Frustrating spins 1/2 and 1 on a polyhedron of 6 triangles and 2 quadrilaterals

Sites 1, 3, 4, 7 have spin s = 1/2; sites 2, 5, 6 have spin s = 1. H = Σ J Sᵢ·Sⱼ over 13 bonds:
J = 2 on 2–6, 3–6, 5–6, 6–7
J = −1 on 1–7, 3–4
J = x on 1–2, 1–3, 2–3, 3–7, 4–5, 4–7, 5–7
As x rises from 0, bound the first point x* at which the ground state's total spin changes.

Bounds are rounded outwards (lower ones down, upper ones up), and the intercepts and slopes of the states' lines are rounded up. Percentages come from the printed bounds.

Write H = A + xB. For x ≤ 0, Lieb–Mattis applies to the sublattices {1…5,7} and {6}, of spins 4×1/2 + 2×1 = 4 and 1, so S = 3. Let E be the lowest energy with S = 3, and F that of the other 5 sectors. Certified diagonalization (<0.1 s) gives, at x = 0:
S | multiplets | energy ≥ | slope ⟨B⟩ ≤
0 | 13 | −6.119 | −2.420
1 | 30 | −7.587 | −1.084
2 | 29 | −8.107 | 0.996
3 | 17 | −8.453 | 2.612
4 | 6 | −2.464 | 2.642
5 | 1 | 5.499 | 2.751

Split B into solvable pieces, with S(…) summing spins:
  0.5 S(1,2,3)² ≥ 0; likewise S(4,5,7)²
  S₃·S₇ ≥ −(1/2)×(1/2 + 1) = −0.75
Subtract the squares' s(s+1) terms, 2×0.75 + 1×2 = 3.5. So B ≥ −0.75 − 3.5 = −4.25. By Weyl, F ≥ −8.107 − 4.25x while E's state at x = 0 gives E ≤ −8.452 + 2.612x, so x* ≥ 0.345/6.862 ≥ 0.0502.

E and F are concave, so they lie above their chords and below their states' lines ⟨A⟩ + x⟨B⟩. The spin holds while one of E's lines is under F's chords, and has changed once one of F's lines is under E's chords. A coarse scan first finds the spin changed at x = 0.5, so start there.
x = 0.5: E ≥ −7.159 with line −8.438 + 2.56x, and F ≥ −8.196 (S = 1) with line −7.541 − 1.308x.
  −8.452 + 2.612x minus F's chord is −0.345 at 0 and 1.05 at 0.5, so x* ≥ 0.5×0.345/1.395 ≥ 0.123.
  S = 2's line from x = 0, −8.106 + 0.996x, minus E's chord is 0.347 at 0 and −0.449 at 0.5, so x* ≤ 0.5×0.347/0.796 ≤ 0.218.
x = 0.15: E ≥ −8.062 with line −8.451 + 2.599x, and F ≥ −7.965 (S = 2) with line −8.099 + 0.899x.
  [0, 0.15] is safe: at worst, at 0.15, −8.061 < −7.965.
  −8.451 + 2.599x minus F's chord is −0.09615 at 0.15 and 1.0445 at 0.5, so x* ≥ 0.15 + 0.35×0.09615/1.14065 ≥ 0.179.
  −8.099 + 0.899x minus E's chord is 0.09785 at 0.15 and −0.4905 at 0.5, so x* ≤ 0.15 + 0.35×0.09785/0.58835 ≤ 0.209.
x = 0.22: E ≥ −7.8797 with line −8.4498 + 2.5919x, and F ≥ −7.903 (S = 2) with line −8.0918 + 0.8587x.
  −8.4498 + 2.5919x minus F's chord is −0.096015 at 0.15 and 0.023418 at 0.22, so x* ≥ 0.15 + 0.07×0.096015/0.119433 ≥ 0.2062.
  −8.0918 + 0.8587x minus E's chord is 0.099005 at 0.15 and −0.023186 at 0.22, so x* ≤ 0.15 + 0.07×0.099005/0.122191 ≤ 0.2068.

So 0.2062 ≤ x* ≤ 0.2068. The width is 0.29% of the lower end, and Weyl's bound reached 24% of that end. To first order in x, S = 2 would cross at (−8.107 + 8.453)/(2.612 − 0.996) ≈ 0.214. Classical spins start to cant near 0.207. Further diagonalization finds a ground state with S = 2 at x = 0.208; S = 1 at x = 0.5 and 1; S = 0 at x = 1.5, 2, 3 and 5; S = 1 at x = 10.